Pairing of 44 active neutrons in orbits of a spherical Nilsson potential: quasi-spin bounds

Above a frozen core, the model keeps six levels (0i13/2, 1f5/2, 2p1/2, 1g9/2, 0i11/2, 0j15/2) at ε = 0, 0.7, 1.4, 4.7, 6.2, 6.5 MeV, with room for Ω = 7, 3, 1, 5, 6, 8 time-reversed pairs. All 44 neutrons are paired (seniority 0). With p_j pairs in level j, and S₊ = Σ S_j₊ creating a pair in any state,
H = 1.4 p₂ + 2.8 p₃ + 9.4 p₄ + 12.4 p₅ + 13 p₆ − G S₊S₋, G = 0.2 MeV.
Bound the lowest energy E in this sector.

Bounds are rounded outwards (lower ones down, upper ones up), and the terms that go into them to the safe side. Gaps come from the printed numbers, unless stated otherwise.

The levels are quasi-spins 7/2, 3/2, 1/2, 5/2, 3, 4, with S_j₊S_j₋ = p_j(Ω_j − p_j + 1). The Fermi sea p = (7, 3, 1, 5, 6, 0) gives E ≤ 128.4 − 0.2·(7·1 + 3·1 + 1·1 + 5·1 + 6·1) = 124. The total quasi-spin is ≤ 15, so its Casimir gives S₊S₋ ≤ 22·9 = 198 and E ≥ 128.4 − 0.2·198 = 88.8. The state φ that attains 198 fills each level to 11/15, and has energy (11/15)·232.4 − 39.6 ≤ 130.83.

Schur complement. The state φ draws 22 of 30 places without replacement, so its energy variance is (22·8/29)·[2730.08/30 − (232.4/30)²] ≤ 188.089. Orthogonal to φ the quasi-spin is ≤ 14, so S₊S₋ ≤ 21·8 and H ≥ 128.4 − 0.2·168 = 94.8. With φ's energy rounded down, the lower root of (130.826 − E)(94.8 − E) = 188.089 gives E ≥ 90.17.

Cauchy–Schwarz. Here the hole ordering S₊S₋ = S₋S₊ + 14 does better. With weights w = 0.101, 0.048, 0.018, 0.185, 0.278, 0.37 of sum 1, S₋S₊ ≤ Σ S_j₋S_j₊/w_j, so H ≥ Σ f_j(p_j) − 2.8 with convex f_j:
f₁ = −(0.2/0.101)(p + 1)(7 − p), increments −9.90, −5.94, −1.98, 1.98, 5.94, 9.90, 13.86
f₂ = 1.4 p − (0.2/0.048)(p + 1)(3 − p), increments −2.77, 5.57, 13.90
f₃ = 2.8 p − (0.2/0.018)(p + 1)(1 − p), increments 13.91
f₄ = 9.4 p − (0.2/0.185)(p + 1)(5 − p), increments 6.16, 8.32, 10.48, 12.64, 14.81
f₅ = 12.4 p − (0.2/0.278)(p + 1)(6 − p), increments 9.52, 10.96, 12.40, 13.84, 15.28, 16.72
f₆ = 13 p − (0.2/0.37)(p + 1)(8 − p), increments 9.76, 10.84, 11.92, 13.00, 14.08, 15.16, 16.24, 17.32
The 22 smallest increments end at 13.90 (next: 13.91) and give p = (7, 3, 0, 4, 4, 4), so E ≥ 0 + 4.2 − 11.112 + 32.194 + 42.405 + 41.189 − 2.8 ≥ 106.07.

Two-level pieces. Write H as a sum of five pieces, each with one step of the spectrum and a share of G, so that E is at least the sum of their minima. With q pairs above level k, a piece is tridiagonal in q, for two quasi-spins that Perron–Frobenius makes maximal.
k | piece | quasi-spins | q | lowest ≥
1 | 1.4 q − 0.002 S₊S₋ | 7/2, 23/2 | 15 to 22 | 20.713
2 | 1.4 q − 0.014 S₊S₋ | 5, 10 | 12 to 20 | 14.999
3 | 6.6 q − 0.09 S₊S₋ | 11/2, 19/2 | 11 to 19 | 61.338
4 | 3 q − 0.076 S₊S₋ | 8, 7 | 6 to 14 | 10.219
5 | 0.6 q − 0.018 S₊S₋ | 11, 4 | 0 to 8 | −1.000
Piece 1 has diagonal (20.716, 22.12, 23.532, 24.952, 26.38, 27.816, 29.26, 30.712) and off-diagonal −0.002·(√896, √1428, √1620, √1520, √1200, √756, √308). Shifted by −20.713, its pivots are 0.00300, 0.212, 2.79, 4.24, 5.67, 7.10, 8.55, 10 > 0.
Summing all five, E ≥ 106.26.

Barta. No off-diagonal element of H is positive, so E is at least the least local energy Hψ/ψ of any ψ > 0. With the amplitude Π x_j^p_j on each placement of the 22 pairs, Hψ/ψ = Σ 2ε_j p_j − G[22 + (Σ p_j/x_j)(Σ (Ω_j − p_j) x_j)]. For x = 1, 0.916, 0.834, 0.446, 0.254, 0.218, the five lowest of the 693 fillings p and the highest are
(7, 3, 1, 5, 6, 0): 128.4 − 0.2·(22 + 46.307·1.744) ≥ 107.84
(7, 3, 1, 5, 5, 1): 129 − 0.2·(22 + 46.958·1.78) ≥ 107.88
(7, 3, 1, 0, 3, 8): 148.2 − 0.2·(22 + 59.983·2.992) ≥ 107.90
(7, 3, 1, 5, 4, 2): 129.6 − 0.2·(22 + 47.608·1.816) ≥ 107.90
(7, 3, 1, 5, 0, 6): 132 − 0.2·(22 + 50.208·1.96) ≥ 107.91
(3, 3, 1, 5, 6, 4): 180.4 − 0.2·(22 + 60.656·4.872) ≥ 116.89
So E ≥ 107.84.

The projected BCS state (S₁₊ + 0.9 S₂₊ + 0.8 S₃₊ + 0.36 S₄₊ + 0.19 S₅₊ + 0.17 S₆₊)²²|0⟩/22! has a squared norm of about 1.72×10⁻¹⁰, the t²² coefficient of (1 + t)⁷ (1 + 0.81 t)³ (1 + 0.64 t) (1 + 0.1296 t)⁵ (1 + 0.0361 t)⁶ (1 + 0.0289 t)⁸. It has ⟨p⟩ ≈ 6.82, 2.90, 0.959, 4.11, 3.29, 3.92 and, from unrounded values, Σ 2ε_j⟨p_j⟩ ≤ 137.1682 and ⟨S₊S₋⟩ ≥ 138.777, so E ≤ 137.1682 − 0.2·138.777 ≤ 109.413. Barta's least and greatest local energies Hψ/ψ for a converged ψ > 0 (693 components, 40 ms) give 109.402 ≤ E ≤ 109.403, with ⟨p⟩ ≈ 6.82, 2.90, 0.960, 4.11, 3.34, 3.86. That upper bound is a gain of 14.597 MeV on the sea, of which this projected state misses 0.069%.

The column G = 0.2 gives the gap from each lower bound above to 109.403, as a share of that gain. The other two use their own gains, and retuned, unrounded bounds.
method | G = 0.05 | G = 0.2 | G = 0.8 | time
Casimir | 673% | 141% | 33% | <1 ms
Schur | 911% | 132% | 17% | <1 ms
Cauchy–Schwarz | 33% | 23% | 21% | 90 ms
two-level pieces | 113% | 22% | 1.6% | 0.2 s
Barta | 43% | 11% | 1.5% | 70 ms